O(2) quantum rotors on the pyrochlore lattice

Each site of the infinite pyrochlore lattice (corner-sharing tetrahedra) has a unit vector n with 2 components, whose squared angular momentum L² has levels l². A site has 6 neighbours.
H = ½ Σ L_i² − (2/3) Σ_⟨ij⟩ n_i·n_j.
Bound the ground-state energy per site, e.

Bounds are rounded outwards (lower ones down, upper ones up). Gaps come from the printed bounds.

Write the coupling as −2n·γn, where the matrix γ has 1/6 on bonds. Then −1 ≤ γ ≤ 1, and dropping L² gives e ≥ −2. Next give each bond the share |γ_ij| of its ends' kinetic energy. Its ground state is rotation invariant, and there it is |γ_ij| times the pendulum L² − 4 cos θ, with cos θ = n_i·n_j, which is tridiagonal on the zonal harmonics C_l, since cos θ C_l = ½(C_(l+1) + C_|l−1|). Its off-diagonal entries are negative, so putting any positive numbers in place of the C_l bounds it by the least ratio of a row's value to its C_l. Successive ratios C_l/C_(l−1) = 0.663, 0.318, 0.176, 0.121, 1, 1, … give at least −2.653. The shares add up to ½ per site, so e ≥ −1.327.

Completing a square gives L_i² ≥ div F_i − F_i² for any tangent field F_i. For a matrix B = b(γ), let F_i be the part of (Bn)_i tangent to the sphere, and s = n_i·(Bn)_i. Then L_i² ≥ B_ii − s + s² − (Bn)_i², and s² − s ≥ −1/4. What is left of H is a quadratic form in unit vectors, which its extreme eigenvalue bounds, so
e ≥ ½ tr b − 1/8 − ½ max(b² + 4γ),
with the trace taken per site and the maximum over −1 ≤ γ ≤ 1. Closed walks give tr γ² = 6/6² = 1/6, tr γ³ = 12/6³ = 1/18, tr γ⁴ = 78/6⁴, tr γ⁵ = 300/6⁵ and tr γ⁶ = 1512/6⁶, while tr γ = 0.
b = 1.55 − 1.29γ has tr b = 1.55 and b² + 4γ = 2.4025 + 0.001γ + 1.6641γ² ≤ 4.068, so e ≥ −1.384.
b = 1.99 − 1.16γ − 0.72γ² has tr b = 1.87 and b² + 4γ = 3.9601 − 0.6168γ − 1.52γ² + 1.6704γ³ + 0.5184γ⁴ ≤ 4.014, so e ≥ −1.197.
b = 2 − 1.03γ − 0.56γ² − 0.35γ³ has tr b ≈ 1.88722 and b² + 4γ = 4 − 0.12γ − 1.1791γ² − 0.2464γ³ + 1.0346γ⁴ + 0.392γ⁵ + 0.1225γ⁶ ≤ 4.004, so e ≥ −1.184.
The spherical model's b = √(4 − 4γ) has tr b ≥ 1.9399 by Gauss quadrature, so e ≥ −1.156, which is the spin-wave energy less 1/8.

From above, independent rotors with |ψ|² = exp(κ cos θ) have ⟨cos θ⟩ = m(κ) = I₁(κ)/I₀(κ) and energy (1/8)κm − 2m². At κ = 4.1, m = 0.8673 and e ≤ −1.059. The bound from a Jastrow state, |ψ|² = exp(−0.79 × potential energy), is only −0.219.

The table collects the lower bounds, by the degree of b. Gaps to −1.059 are relative to the best trial state's zero-point energy, −1.059 + 2 = 0.941.
method | e ≥ | gap | seconds
single bonds | −1.327 | 28% | –
degree 1 | −1.384 | 35% | 0.005
degree 2 | −1.197 | 15% | 0.007
degree 3 | −1.184 | 13% | 0.008
degree 5 | −1.161 | 11% | 0.02
degree 8 | −1.157 | 10% | 0.07
square root | −1.156 | 10% | 0.1
So −1.156 ≤ e ≤ −1.059. Second-order perturbation theory gives −(3 × 4/9)/2 ≈ −0.667, above a trial state. Spin waves give −2 + 1/2 × 1.940 ≈ −1.03, above a trial state.

With the coupling scaled, and the better lower bound's gap relative to the size of the upper bound:
factor | e ≥ (bonds) | e ≥ (square root) | e ≤ | state | gap
1/8 | −0.0570 | −0.0321 | −0.0093 | Jastrow | 245%
1/4 | −0.190 | −0.141 | −0.070 | product | 101%
1/2 | −0.536 | −0.440 | −0.352 | product | 25%
2 | −3.036 | −2.754 | −2.647 | product | 4.0%
4 | −6.621 | −6.186 | −6.061 | product | 2.1%
16 | −29.220 | −28.246 | −28.062 | product | 0.66%